The saturation field of the spin-(½, 1, ½) Heisenberg chain of linked triangles

Each cell n ∈ ℤ has spins aₙ, bₙ and cₙ of lengths ½, 1 and ½ (ħ = 1), and

H = H₀ − h Sᶻ_total, with H₀ = Σₙ [aₙ·bₙ + bₙ·cₙ + aₙ·cₙ − 2 cₙ·aₙ₊₁].

Bracket h_sat, the least h at which the polarized state is a ground state.

Upper bounds are rounded up.

The polarized state has ⟨H₀⟩ = 2 × 1/2 + 1/4 − 2 × 1/4 = 0.75 per cell. A magnon (one spin lowered by a step) of momentum k costs an eigenvalue of h + T, where the Hermitian matrix T has

T_aa = −0.5, T_bb = −1, T_cc = −0.5, T_ab = 0.5√2, T_ac = 0.5 − e^(−ik), T_bc = 0.5√2.

With u = cos k, det(h + T) = (h − 2)(h² + u − 1). The largest root in h is the same at every k (a flat band). Below it a magnon lowers the energy, so h_sat ≥ h₁ = 2.

For each spin let ν = s − Sᶻ and β = S⁺/√(2s). Then, summing the quadratic form over sites, H = const + β†(h + T)β + V, with

V = Σₙ [ν(aₙ)ν(bₙ) + ν(bₙ)ν(cₙ) + ν(aₙ)ν(cₙ) − 2 ν(cₙ)ν(aₙ₊₁) + (h − 1) ν(bₙ)(ν(bₙ) − 1)/2].

At h = 2, with |A|² = A†A, β†(h + T)β = Σₙ [(1/2) |a⁺ₙ + b⁺ₙ + c⁺ₙ|² + |c⁺ₙ − a⁺ₙ₊₁|²]. Magnons attract through ν(cₙ)ν(aₙ₊₁), so h₁ might not suffice.

From above, H is the sum of the translates of

K = a₁·b₁ + b₁·c₁ + a₁·c₁ − 2 c₁·a₂ − h[(1/2) (aᶻ₁ + aᶻ₂) + bᶻ₁ + cᶻ₁],

whose polarized state lies below all its states with 1, 2, 3 and 4 magnons beyond h ≈ 3.4774, 1.820, 1.297 and 0.609 respectively (no larger number needs more than the highest of these), so h_sat ≤ 3.478. Adding to K the best terms that cancel between translates gives 2.00001.

So 2 ≤ h_sat ≤ 2.00001, which is within 0.00001 of h₁. The upper bound comes from K with the best terms added, by a separate certificate that is not printed.

With coupling g on cₙ·aₙ₊₁, the cluster a₁…c₂ confirms each h₁ as h_sat to 0.00001:

g | h₁ | reached at
each of −0.5, −1, −3, −4 and −6 | 2 | every k